Lower bounds from spin-reflection positivity for an acyclic C₁₂H₁₄ hydrocarbon in the Pariser–Parr–Pople model

The molecule is C₁₂H₁₄, with the SMILES C=CC(=C)C(C=C)=C(C=C)C=C. Its 12 carbons, numbered in that order, have one π orbital each, and the 11 bonds are 1–2–3–4, 5–6–7, 8–9–10, 11–12, 3–5, 5–8 and 8–11. The Hamiltonian is H = −Σ tᵢⱼhᵢⱼ + U Σ nᵢ↑nᵢ↓ + Σ Vᵢⱼ(nᵢ − 1)(nⱼ − 1), where hᵢⱼ = Σσ (c†ᵢσ cⱼσ + h.c.) hops along a bond. The hopping tᵢⱼ is 2.2 eV on 2–3, 3–5, 5–6, 8–9 and 8–11, and 2.6 eV on the other bonds, with U = 11.26 eV. The geometry is idealized as flat, with bonds of 1.4 Å and 120° angles; 1–2–3–5, 2–3–5–8, 8–5–6–7, 3–5–8–9, 5–8–9–10 and 5–8–11–12 are trans. The last sum has each pair of atoms once. At r Å apart, Vᵢⱼ is Ohno's form U/√(1 + (Ur/14.4)²) rounded to 0.01 eV, which at the shortest distances gives 7.59 eV at 1.40 Å, 5.25 eV at 2.425 Å and 4.68 eV at 2.80 Å.

E(M) is the lowest energy of this finite lattice model with 12 π electrons and Sᶻ = M, that is, with total spin at least M. We certify these energies and the spin gap.

Bounds are rounded outwards (lower ones down, upper ones up), unless marked ≈. Differences and percentages come from the printed numbers, and errors marked < are rounded up.

Atoms 1, 3, 6, 8, 10 and 12 form one sublattice, against six in the other, and we start from half the difference, M = 0. Exchange particles and holes for the down spins, with a sign on one sublattice. A state becomes a 924×924 matrix W, indexed by the occupations a of six up electrons and b of six down holes. H acts as L(W) = TW + WT + D∘W, where T is the spinless hopping, ∘ multiplies entries, and D(a, b) = ½Σᵢⱼ Vᵢⱼ(aᵢ − bᵢ)(aⱼ − bⱼ) with Vᵢᵢ = 11.26 eV. Moving one electron from atom 1 to 2 costs D = 11.26 − 7.59 = 3.67 eV. The matrix V has no eigenvalue below 1.70 eV, so the cross term −a·Vb is minus a Gram matrix.

Replacing a Hermitian W by |W| can't raise that term and changes no other, so some lowest state has W₀ ⪰ 0 (Lieb). If W ≻ 0 and L(W) ⪰ eW, then E(0) tr(W₀W) = tr(W₀L(W)) ≥ e tr(W₀W). This matrix form of Barta's bound needs only 924×924 factorizations for 853,776 amplitudes. The Hückel levels are ±5.2876, ±3.9831, ±3.1088, ±2.6000, ±1.8966 and ±0.9568 eV. W = 1 has L(W) = 2T, so the lowest six give e ≈ 2×(−17.8329) = −35.6658 eV. The best determinant found gives −23.65248 eV and a converged Lanczos vector −25.58818 eV. Errors below are measured from the latter, as shares of the correlation energy between the two, 1.93570 eV.

The matrix exp(−βT) is a projected spin-density-wave state, and multiplying its entries by exp(−gD), a Jastrow factor, keeps it positive (β and g are in 1/eV). With tr W² = 1 and δ = 10⁻⁷ added to the diagonal, the largest e and the Rayleigh quotient bracket E(0) (a dash is below −100):

β | g = 0 | g = 0.02 | g = 0.05 | g = 0.07 | g = 0.1
0.3 | [−33.4, −22.2] | [−27.9, −21.9] | [−27.4, −21.2] | [−27.8, −20.6] | [−28.4, −19.6]
0.5 | [–, −24.0] | [−71, −24.3] | [−28.8, −24.4] | [−26.43, −24.2] | [−27.2, −23.7]
0.7 | [–, −24.0] | [–, −24.65] | [−47, −25.12] | [−29.2, −25.21] | [−27.4, −25.03]
1.5 | [–, −23.5] | [–, −24.3] | [−73, −25.07] | [−53, −25.35] | [−41, −25.44]
3 | [–, −23.4] | [–, −24.1] | [–, −24.99] | [–, −25.28] | [–, −25.40]
10 | [–, −23.3] | [–, −24.1] | [–, −24.99] | [–, −25.28] | [–, −25.40]

The best lower bound here, at β = 0.5 and g = 0.07, errs by 43%, and the best upper bound, at β = 1.5 and g = 0.1, by 7.7%. The latter state's own lower bound is worse than that of W = 1. Lanczos vectors grown from W = 1 needn't be positive, so δ is tuned for their lower bounds.

steps | least eigenvalue of W | δ | E(0) ≥ | error | E(0) ≤ | error
4 | −0.04 | 0.1 | −30.44 | 251% | −19.332 | 323%
8 | −0.01 | 0.1 | −27.02 | 74% | −24.870 | 37%
12 | −0.008 | 0.1 | −28.87 | 170% | −25.561 | 1.4%
16 | −4×10⁻⁴ | 0.01 | −28.21 | 135% | −25.58722 | 0.050%
24 | −2×10⁻⁵ | 10⁻⁴ | −25.79 | 10% | −25.58818 | <0.0006%

After 84 Lanczos steps, W's eigenvalues begin 0.908, 0.223, 0.162, 0.159 and 0.144, and 52 of the 924 are below 10⁻⁷. With δ = 10⁻⁹ it proves −25.58820 ≤ E(0) ≤ −25.58818 eV, in 11 s. Other sectors go the same way.

M | size of W | free electrons | E(M) ≥ | E(M) ≤ | E(M) − E(M − 1)
0 | 924 | −35.6658 | −25.5882 | −25.5881 | –
1 | 792 | −33.7522 | −23.9052 | −23.9051 | [1.6829, 1.6831]
2 | 495 | −29.9590 | −21.0155 | −21.0154 | [2.8896, 2.8898]
3 | 220 | −24.7590 | −17.1646 | −17.1645 | [3.8508, 3.8510]
4 | 66 | −18.5414 | −12.7505 | −12.7504 | [4.4140, 4.4142]
5 | 12 | −10.5752 | −7.1922 | −7.1921 | [5.5582, 5.5584]
6 | 1 | 0.0000 | 0.0000 | 0.0000 | [7.1921, 7.1922]

So the ground state is a singlet, and the lowest state of higher spin is 1.6829 to 1.6831 eV above it, against 1.9136 eV for free electrons.